Heat-bath dynamics of sequences of 4 letters with forbidden neighbours

Each site of an infinite chain holds one of a, b, c, d. There may be no string ad, bc, cb, cc, da, db or dd. All allowed configurations have equal weight. At rate 1 each site is redrawn given all the others. Bound the generator's gap Δ in equilibrium.

All bounds are rounded outwards (lower ones down, upper ones up). The percentage width comes from the printed bounds, as does the percentage after “at least”, which is rounded down.

Minus the generator is H = Σhᵢ, with projectors hᵢ = 1 − (conditional average over site i). In each context, with a dot for that site, the odds of a:b:c:d are
1:1:1:0 in a·a
1:1:0:0 in a·b b·a b·b
0:1:1:0 in a·d
1:0:0:1 in b·c c·c
Elsewhere its value is forced.
The moves connect all fillings of 4 or more sites, so only constants are invariant.

H² is H plus anticommutators, and only nearby ones can be negative. They obey {hᵢ,hⱼ} ≥ −c(hᵢ + hⱼ), with c the largest canonical correlation below 1 between the two sites, given the rest. The leading cases, one for each nonzero value:
context | joint weights | c²
a··a | [[1,1,1,0], [1,1,0,0], [1,0,0,0], [0,0,0,0]] | (9x − 1)(4x − 1) = 0, x = 1/4
a··b | [[1,1,0,0], [1,1,0,0], [1,0,0,0], [0,0,0,0]] | 1/6
b··a | [[1,1,1,0], [1,1,0,0], [0,0,0,0], [0,0,1,0]] | 1/2
c··a | [[1,1,1,0], [0,0,0,0], [0,0,0,0], [0,0,1,0]] | 1/3
So c ≤ 0.708: H² ≥ (1 − 2c)H has coefficient −0.416 and fails.

The transfer matrix on a, b, c, d is [[1,1,1,0], [1,1,0,1], [1,0,0,1], [0,0,1,0]]. From x⁴ − 2x³ − 2x² + 3x − 1 = 0 its top eigenvalue is 2.385, with left vector (1, 0.7221, 0.6628, 0.5807) and right (1, 0.8761, 0.5088, 0.2133). Unrounded, these give P(aa) = 0.200, P(ab) = 0.175, P(ac) = 0.102, P(ba) = 0.145, P(bb) = 0.127, P(bd) = 0.031, P(ca) = 0.133, P(cd) = 0.028, P(dc) = 0.059.

Upper bounds. A test function Σₓe^(ikx)uₓ gives Δ ≤ f/S, its Dirichlet form over its variance, per site. Below, [w] is 1 where the string w occurs and 0 elsewhere. For u = [c] − [d] at k = π, f sums probability × rate × |change|² over one direction of each move that contributes: (d→a) 0.05917 × 1/2 × 1; a(c→a)a 0.08397 × 1/3 × 1; a(c→b)a 0.08397 × 1/3 × 1; a(c→b)d 0.01791 × 1/2 × 1. S is the Fourier sum of the covariances at all distances, and both come from unrounded values. The best few distinct bounds from each length of string, with k the best multiple of π/2 or π/3 for each u:
u | mean | covariance at distance 0, 1, … | k | S | f | Δ ≤
[c] | 0.161 | 0.135, −0.0259, 0.0307 | π | 0.319 | 0.0649 | 0.204
[d] | 0.0592 | 0.0557, −0.00350, 0.00690 | π | 0.0931 | 0.0296 | 0.318
[a] − [c] | 0.317 | 0.538, −0.135, 0.110 | π | 1.314 | 0.3002 | 0.229
[c] − [d] | 0.102 | 0.210, −0.0979, 0.0567 | π | 0.680 | 0.0945 | 0.139
[ca] | 0.133 | 0.115, −0.0176, 0.00572 | π | 0.193 | 0.0701 | 0.364
[dc] | 0.0592 | 0.0557, −0.00350, 0.00690 | π | 0.0931 | 0.0296 | 0.318
Optimizing u on 2, 3, 4, 5 sites (5, 12, 29, 69 parameters, 0.04 s) gives Δ ≤ 0.1071, 0.1023, 0.1016, 0.1014 at k = π.

Lower bounds. Let εₘ be the least nonzero level of m consecutive terms with the worst fixed boundary. Terms more than 1 apart commute, so their products are ≥ 0, and ‖h‖ ≤ 1. Squaring the block and adding its translates, as Knabe did, then gives Δ ≥ (mεₘ − 1)/(m − 1), which no length below makes positive. Gosset and Mozgunov's weights j(m + 1 − j) on the terms give (28/27)(ε₆ − 3/28) at m = 6. A semidefinite program also finds a γ for which H² − γH splits into positive m-term pieces and positive distant products, so Δ ≥ γ.
m | largest matrix | εₘ ≥ | that boundary | Gosset–Mozgunov | unknowns in the program | γ | seconds
2 | 6 | 0.2928 | b…a | none | 9 | fails (≈ −0.075) | 0.03
3 | 16 | 0.2113 | b…a | none | 79 | 0.0564 | 0.07
4 | 36 | 0.1839 | b…a | none | 515 | 0.0895 | 0.2
5 | 89 | 0.1569 | b…a | 0.0153 | 3108 | 0.0981 | 7
6 | 208 | 0.1463 | b…a | 0.0406 | – | not run | 0.1

So 0.0981 ≤ Δ ≤ 0.1014, a width of 3.3% of the upper bound. The level ε₆ exceeds Δ by at least 44%.